A sum of squares for the XY model on an infinite sawtooth chain

Each site has a spin ½ with Pauli matrices X, Y, Z, and a string is a product of these. H is the sum of h over all shifts of the site numbers by multiples of 2. Enclose the ground-state energy per cell, e₀, for
  (a) h = −2X₁X₂ + 2X₁X₃ − 2X₂X₃ + Y₁Y₂ + Y₁Y₃ − 3Y₂Y₃
  (b) h = −X₁X₂ − X₁X₃ − X₂X₃ − 2Y₁Y₂ − 3Y₁Y₃ − 2Y₂Y₃
  (c) h = X₁X₂ + X₁X₃ + X₂X₃ − Y₁Y₂ − Y₁Y₃ − Y₂Y₃

Bounds are rounded outwards (lower ones down, upper ones up). Unless stated otherwise, percentages come from the rounded numbers as printed.

(a) Giving each term its own lowest eigenvalue, e₀ ≥ −11. The aim is to write the energy as a constant plus squares A†A, whose means cannot be negative. H is unchanged by shifts. Average the ground state over them, and write ≃ between operators that then have equal means. In A†A, two strings with real coefficients leave a cross term only if they commute, and a relative factor i reverses that. Take
  A₁ = 7 + Y₁Y₃ − 6Y₂Y₃ − 2X₃X₄ + X₃X₅ + Z₁Z₃ + Z₂Z₃
    A₁² = 93 + 14Y₁Y₃ − 84Y₂Y₃ − 28X₃X₄ + 14X₃X₅ + 14Z₁Z₃ + 14Z₂Z₃ − 12Y₁Y₂ − 2X₁X₃ + 12X₂X₃ − 4X₄X₅ + 2Z₁Z₂ ≃ 93 + 14Y₁Y₃ − 84Y₂Y₃ − 28X₁X₂ + 12X₁X₃ + 14Z₁Z₃ + 14Z₂Z₃ − 12Y₁Y₂ + 8X₂X₃ + 2Z₁Z₂
  A₂ = 4 − 2X₁X₂ + X₁X₃ − 5X₂X₃ + Y₁Y₃ − 3iY₁Z₂X₃ + iX₁Z₂Y₃ − Z₁Z₂
    A₂†A₂ = 58 − 26X₁X₂ + 34X₁X₃ − 44X₂X₃ + 10Y₁Y₃ − 4Y₂Y₃ + 26Y₁Y₂ − 8Z₁Z₃ − 8Z₂Z₃
Let W = A₁² + 2A₂†A₂, and compare it with the energy term by term:
operator | coefficient in W | in 40h
X₁X₂ | −28 + 2·(−26) = −80 | −80
X₁X₃ | 12 + 2·34 = 80 | 80
X₂X₃ | 8 + 2·(−44) = −80 | −80
Y₁Y₂ | −12 + 2·26 = 40 | 40
Y₁Y₃ | 14 + 2·10 = 34 | 40
Y₂Y₃ | −84 + 2·(−4) = −92 | −120
Z₁Z₃ | 14 + 2·(−8) = −2 | 0
Z₂Z₃ | 14 + 2·(−8) = −2 | 0
Z₁Z₂ | 2 | 0
1 | 93 + 2·58 = 209 | 0
So 40h ≃ W − 209 + 6Y₁Y₃ − 28Y₂Y₃ + 2Z₁Z₃ + 2Z₂Z₃ − 2Z₁Z₂. As ⟨W⟩ ≥ 0 and no string's mean exceeds 1 in size, e₀ ≥ (−209 − 6 − 28 − 2 − 2 − 2)/40 = −6.225.

For an upper bound, take these blocks side by side (unnormalized, with Z = 1 on ↑), repeated every four sites:
  −3i|↑↑⟩ + 5|↑↓⟩ + 5|↓↑⟩ + 3i|↓↓⟩ on sites 2 and 3, with ⟨X₂⟩ = ⟨X₃⟩ = 0, ⟨Y₂⟩ = ⟨Y₃⟩ = 15/17, ⟨X₂X₃⟩ = 8/17, ⟨Y₂Y₃⟩ = 1
  3i|↑↑⟩ + 5|↑↓⟩ + 5|↓↑⟩ − 3i|↓↓⟩ on sites 4 and 5, with ⟨X₄⟩ = ⟨X₅⟩ = 0, ⟨Y₄⟩ = ⟨Y₅⟩ = −15/17, ⟨X₄X₅⟩ = 8/17, ⟨Y₄Y₅⟩ = 1
A term's mean is the product of its parts' means in the blocks. The terms of h and of its shift by 2 give e₀ ≤ [−2·(8/17) + (−15/17)·(15/17) + (−15/17)·(15/17) − 3 − 2·(8/17) + (15/17)·(−15/17) + (15/17)·(−15/17) − 3]/2 = −1589/289 ≤ −5.4982.

Hence −6.225 ≤ e₀ ≤ −5.4982, a gap of 13% of the trial energy's depth below the spectrum's mean (at 0). A ring of 12 sites gives −5.751 (uncertified). Of the unrounded lower bound's slack in that ring, in shares rounded to add up, the squares in turn hold 12%, 50%, and the leftover terms 38%.

(b) Term by term, e₀ ≥ −10. Average as before. Take
  A₁ = 4 − X₂X₃ − 4Y₁Y₂
    A₁² = 33 − 8X₂X₃ − 32Y₁Y₂
  A₂ = 5 − 3Y₁Y₃ − 2Y₂Y₃ − X₃X₄ − X₃X₅
    A₂² = 40 − 30Y₁Y₃ − 20Y₂Y₃ − 10X₃X₄ − 10X₃X₅ + 12Y₁Y₂ + 2X₄X₅ ≃ 40 − 30Y₁Y₃ − 20Y₂Y₃ − 10X₁X₂ − 10X₁X₃ + 12Y₁Y₂ + 2X₂X₃
  A₃ = 2Y₃ − 2Y₄ + iX₂Z₃
    A₃†A₃ = 9 − 8Y₃Y₄ − 4X₂X₃ ≃ 9 − 8Y₁Y₂ − 4X₂X₃
Let W = A₁² + 2A₂² + 4A₃†A₃:
operator | in W | in 20h
X₁X₂ | 2·(−10) = −20 | −20
X₁X₃ | 2·(−10) = −20 | −20
X₂X₃ | −8 + 2·2 + 4·(−4) = −20 | −20
Y₁Y₂ | −32 + 2·12 + 4·(−8) = −40 | −40
Y₁Y₃ | 2·(−30) = −60 | −60
Y₂Y₃ | 2·(−20) = −40 | −40
1 | 33 + 2·40 + 4·9 = 149 | 0
So 20h ≃ W − 149. As ⟨W⟩ ≥ 0, e₀ ≥ −7.45.

For an upper bound, take the state, repeated every two sites:
  6i|↑↑⟩ + 7|↑↓⟩ + 7|↓↑⟩ − 6i|↓↓⟩ on sites 2 and 3, with ⟨X₂⟩ = ⟨X₃⟩ = 0, ⟨Y₂⟩ = ⟨Y₃⟩ = −84/85, ⟨X₂X₃⟩ = 13/85, ⟨Y₂Y₃⟩ = 1
This gives ⟨h⟩ = −13/85 − 2·(−84/85)·(−84/85) − 3·(−84/85)·(−84/85) − 2 ≤ −7.0359.

Hence −7.45 ≤ e₀ ≤ −7.0359, a gap of 5.9% of the trial energy's depth below the spectrum's mean (at 0). A ring of 12 sites gives −7.150. The squares hold 11%, 43%, 46%.

(c) Term by term, e₀ ≥ −6. Average as before. Take
  A₁ = 3 + X₁X₂ + 3X₂X₃ − 3Y₃Y₄ + iX₁Z₃Y₄ + Z₂Z₃
    A₁†A₁ = 30 + 6X₁X₂ + 18X₂X₃ − 18Y₃Y₄ + 6Z₂Z₃ + 12X₁X₃ − 6Y₂Y₃ ≃ 30 + 6X₁X₂ + 18X₂X₃ − 18Y₁Y₂ + 6Z₂Z₃ + 12X₁X₃ − 6Y₂Y₃
  A₂ = 5 − 3Y₁Y₃ − 2Y₂Y₃ + 2X₃X₄ + X₃X₅ − Z₂Z₃
    A₂² = 44 − 30Y₁Y₃ − 20Y₂Y₃ + 20X₃X₄ + 10X₃X₅ − 10Z₂Z₃ + 12Y₁Y₂ − 4X₂X₃ + 4X₄X₅ ≃ 44 − 30Y₁Y₃ − 20Y₂Y₃ + 20X₁X₂ + 10X₁X₃ − 10Z₂Z₃ + 12Y₁Y₂
Let W = 5A₁†A₁ + 3A₂²:
operator | in W | in 90h
X₁X₂ | 5·6 + 3·20 = 90 | 90
X₁X₃ | 5·12 + 3·10 = 90 | 90
X₂X₃ | 5·18 = 90 | 90
Y₁Y₂ | 5·(−18) + 3·12 = −54 | −90
Y₁Y₃ | 3·(−30) = −90 | −90
Y₂Y₃ | 5·(−6) + 3·(−20) = −90 | −90
Z₂Z₃ | 5·6 + 3·(−10) = 0 | 0
1 | 5·30 + 3·44 = 282 | 0
So 90h ≃ W − 282 − 36Y₁Y₂. Thus e₀ ≥ (−282 − 36)/90 = −53/15 ≥ −3.5334.

For an upper bound, take the state, repeated every two sites:
  4|↑↑⟩ − 3i|↑↓⟩ − 3i|↓↑⟩ − 4|↓↓⟩ on sites 2 and 3, with ⟨X₂⟩ = ⟨X₃⟩ = 0, ⟨Y₂⟩ = ⟨Y₃⟩ = −24/25, ⟨X₂X₃⟩ = −7/25, ⟨Y₂Y₃⟩ = 1
This gives ⟨h⟩ = −7/25 − (−24/25)·(−24/25) − (−24/25)·(−24/25) − 1 = −3.1232.

Hence −3.5334 ≤ e₀ ≤ −3.1232, a gap of 13% of the trial energy's depth below the spectrum's mean (at 0). A ring of 12 sites gives −3.275. The squares hold 59%, 31%, and the leftover terms 10%.